Exactly solvable pieces for the spin-1/2 Heisenberg model on a six-coordinated hexagonal net, J = (1, 1/4, −1/4)

Spins 1/2 sit on an infinite six-coordinated hexagonal net. Its 3D cell has six sites (A1 to A6), and A3(0,0,−1) is A3 shifted by (0,0,−1) cells. Each cell's 18 bonds form three symmetry classes:
class 1, J₁ = 1: A1–A2, A1–A3, A2–A3(0,0,−1), A4–A5(1,0,0), A4–A6, A5–A6(−1,0,1) (making chains)
class 2, J₂ = 1/4: A1–A4(−1,−1,0), A1–A6(1,1,0), A2–A5(0,−1,−1), A2–A6(−1,1,0), A3–A4(−1,1,0), A3–A5(2,1,0) (making chains)
class 3, J₃ = −1/4: A1–A4(0,1,0), A1–A6(−1,0,0), A2–A5(1,1,−1), A2–A6, A3–A4, A3–A5 (making chains)
H = Σ J Sᵢ·Sⱼ counts each bond once, with ħ = 1. Bound the ground-state energy per site, e.

Decimal bounds are rounded outwards (lower ones down, upper ones up). Gaps and percentages come from the printed numbers.

Let cₖ be the mean of ⟨S·S⟩ over class k. The classes have 1, 1 and 1 bonds per site, so e = c₁ + (1/4)c₂ − (1/4)c₃. An operator inequality on a small piece, averaged over its symmetry copies, constrains c₁, c₂ and c₃ in any state. Minimizing e under such constraints gives a lower bound. A piece's sites are numbered as listed, and a sum of spins shares its letter with its quantum number.

Single bonds allow −3/4 ≤ c₁, c₂, c₃ ≤ 1/4, so e ≥ −1, with the optimum c = (−3/4, −3/4, 1/4).

Stars.
(a) On the two-arm star {A1, A2, A3}, K = S₂+S₃ and T = S₁+K give S₁·K = (1/2)T(T+1) − (1/2)K(K+1) − 3/8, with minimum −1 at (K, T) = (1, 1/2) (next 0 at (0, 1/2), then 1/2 at (1, 3/2)). Its two bonds of class 1 give 2c₁ ≥ −1, which the last optimum's −3/2 violates.
(b) On the three-arm star {A1, A2, A3, A4(−1,−1,0)}, K = S₂+S₃+S₄ and T = S₁+K give S₁·K = (1/2)T(T+1) − (1/2)K(K+1) − 3/8, with minimum −5/4 at (K, T) = (3/2, 1) (next −3/4 at (1/2, 0), then 1/4 at (1/2, 1)). Its bonds 1–2, 1–3 (class 1) and 1–4 (class 2) give 2c₁ + c₂ ≥ −5/4, which the last optimum's −9/4 violates.
By c₃ ≤ 1/4, (a) and (b), e = (1/4)(−c₃) + (1/4)(2c₁) + (1/4)(2c₁ + c₂) ≥ −1/16 − 1/4 − 5/16 = −5/8, now at c = (−1/2, −1/4, 1/4).

Trial states give upper bounds.
Point the spins in a plane, with A1 at 0°, A2 at 165°, A3 at 150°, A4 at 0°, A5 at 105°, A6 at 165°, and turn them by 90°, 0° and 180° per cell along the three axes. Then c₁ = (1/12)cos 150° + (1/6)cos 165°, c₂ = (1/12)cos 90° + (1/24)cos 105° + (1/12)cos 120° + (1/24)cos 135° and c₃ = (1/12)cos 0° + (1/24)cos 45° + (1/24)cos 75° + (1/12)cos 150°, so e ≤ −0.2664.
Put A2, A3, A5 and A6 down and A1 and A4 up, reversing with each step along the third axis. Then 6 of 6, 3 of 6 and 3 of 6 bonds are antiparallel, so c = (−1/4, 0, 0) and e ≤ −1/4 = −0.25.
On each antiparallel bond of class 1, with i up and j down, now apply exp(−2iθ SˣᵢSʸⱼ), and write s = sin θ, u = cos θ. These gates commute, and a partner of spin S shortens a site's mean spin by u^(2S). Summing 2S over a site's partners gives m = 2. With g = uᵐ⁻¹, a gated bond's ⟨S·S⟩ is multiplied by gᵢgⱼ + s(gᵢ + gⱼ), and any other's by u^(2S) for each partner that its ends don't share:
  c₁ = −(1/4)u² − (1/2)su
  c₂ = 0
  c₃ = 0
At s = 0.53, c ≈ (−0.40449, 0, 0) and e ≤ −0.4044.
Or isolate the two-arm stars {A1, A2, A3} and {A4, A6, A5(1,0,0)}, repeated in every cell. Rotation-averaged ground states make all other bonds vanish. On {A1, A2, A3}, the levels are those of (a). So e ≤ (−2 × 1)/6 = −1/3 < −0.3333.

Each row keeps the pieces above it, except in the last column. Gaps run from the exact fractions above to the −0.4044 of the gated state, relative to its magnitude.
pieces added | inequalities kept for these pieces (the strongest for each left side) | e ≥ | gap | e ≥ from these and single bonds
single bonds | 6 | −1.0000 | 147% | −1.0000
stars | 16 | −0.6250 | 55% | −0.6250
Of the inequalities kept in all rows together, 14 aren't printed above, as no bound in the table needs them.

So −0.6250 ≤ e ≤ −0.4044. The gated state leaves slack 0.2500 in c₃ ≤ 1/4, 0.1910 in (a) and 0.4410 in (b). Multiplied by 1/4, 1/4 and 1/4, that is 28%, 22% and 50% of the gap of 0.2206. With e ≤ −0.4044, the inequalities above force −0.500 ≤ c₁ ≤ −0.154; c₃ ≥ −0.633.